Quantum Max Cut on a graph with 7 vertices and 13 edges

On 7 qubits, hᵢⱼ = (1 − SWAPᵢⱼ)/2 projects on a singlet. Bound the top eigenvalue λ of Σ hᵢⱼ over the 13 edges 1–2, 2–3, 2–6, 3–4, 3–5, 3–6, 3–7, 4–5, 4–6, 4–7, 5–6, 5–7, 6–7.

Bounds are rounded outwards (lower ones down, upper ones up). Percentages come from the printed bounds, and the share of λ that the matching achieves is rounded down.

Any state's score bounds λ from below. A maximum cut, {1,3,6,7} | {2,4,5}, misses 3–6, 3–7, 4–5, 6–7, and scores 9/2 as a product state. Singlets on the matching 2–6, 3–7, 4–5 leave 1/4 on the other edges, and score 3 + 10/4 = 5.5.

From above, a star of d edges has Σh ≤ (d+1)/2, so the positive parts of 2⟨h⟩ − 1 form a fractional matching. Its dual, yᵢ + yⱼ ≥ 1 with y = 1 on {2} and 1/2 on {3…7} (0 elsewhere), gives λ ≤ (13 + 3.5)/2 = 8.25.

Squares of Hermitian operators are nonnegative, and expand by h² = h and {hᵢⱼ, hᵢₖ} = (hᵢⱼ + hᵢₖ − hⱼₖ)/2. Images are under the 12 symmetries generated by (5 7), (4 5) and (3 6).
  (7 − 4h₁₂ − 3(h₂₃ + h₂₆))² = 49 − 28h₁₂ − 22.5(h₂₃ + h₂₆) − 6(h₁₃ + h₁₆) − 4.5h₃₆, weight 7
  (4 − h₂₃ − 2(h₃₄ + h₃₅ + h₃₆ + h₃₇))² = 16 − 3h₂₃ − 5(h₃₄ + h₃₅ + h₃₆ + h₃₇) − (h₂₄ + h₂₅ + h₂₆ + h₂₇) − 2(h₄₅ + h₄₆ + h₄₇ + h₅₆ + h₅₇ + h₆₇), weight 10, 2 images
  (7 − 4(h₃₄ + h₄₅ + h₄₆ + h₄₇))² = 49 − 16(h₃₄ + h₄₅ + h₄₆ + h₄₇) − 8(h₃₅ + h₃₆ + h₃₇ + h₅₆ + h₅₇ + h₆₇), weight 4, 3 images
The weighted sum is ≥ 0, with constant 7×49 + 2×10×16 + 3×4×49 = 1251. Dropping non-edges, each coefficient of −h should reach 198:
  1–2: 7×28 = 196, short by 2
  2–3, 2–6: 7×22.5 + 10×3 + 10×1 = 197.5, short by 0.5 each
  3–4, 3–5, 3–7, 4–6, 5–6, 6–7: 10×5 + 10×2 + 4×16 + 2×4×8 = 198
  3–6: 7×4.5 + 2×10×5 + 3×4×8 = 227.5
  4–5, 4–7, 5–7: 2×10×2 + 2×4×16 + 4×8 = 200
Since h ≤ 1, λ ≤ (1251 + 3)/198 < 6.3334.

Diagonalization certifies 5.95160 ≤ λ ≤ 5.95161. Measured from the lower end, the stars are 39% off and these squares 6.4%. At level k of a hierarchy, a semidefinite program finds the best sum of squares of degree-k polynomials in Paulis or swaps:
  Pauli level 1 (8 moments): λ ≤ 7.3751, 24% off
  swap level 1 (28 moments): λ ≤ 6.1314, 3.0% off
  Pauli level 2 (28 moments): λ ≤ 6.0775, 2.1% off
  swap level 2 (44 moments, 0.2 s): λ ≤ 5.95161, <0.001% off

Uncertified ⟨h⟩ at swap level 1 (in brackets, one of several top eigenstates, symmetrized), for one edge of each symmetry class: 0.79 (0.66) on 1–2, 0.55 (0.65) on 2–3, 0.48 (0.41) on 3–4, 0.16 (0.00) on 3–6, 0.41 (0.50) on 4–5. The relaxation puts 7.795 on the 21 pairs within {1…7}, where a total spin ≥ 1/2 allows (7 − 1)(7 + 3)/8 = 7.5. That constraint alone gives 6.0318, closing 55% of the gap. Summed before rounding, the relaxation puts 4.246 on 3–4, 3–5, 3–6, 3–7, 4–5, 4–6, 4–7, 5–6, 5–7, 6–7, whose top eigenvalue is ≈ 4.000. That constraint alone gives 5.9990, closing 74% of the gap.

Total spin 7/2 scores 0. For each lower total spin S, the top eigenvalue, and its bound from swap level 1 with ⟨hS²⟩ = S(S+1)⟨h⟩ imposed:
  S = 5/2, irrep [6,1], dimension 7 − 1 = 6: x/2 ≈ 3.066, where x³ − 10x² + 26x − 14 = 0; bound 3.067
  S = 3/2, irrep [5,2], dimension 21 − 7 = 14: x/2 ≈ 5.110, where x³ − 20x² + 116x − 164 = 0; bound 5.115
  S = 1/2, irrep [4,3], dimension 35 − 21 = 14: x/2 ≈ 5.952, where x³ − 29x² + 275x − 851 = 0; bound 6.018
Only S = 1/2 has a bound reaching λ.

By the printed squares alone, the matching achieves 5.5/6.3334 ≥ 86.8% of λ.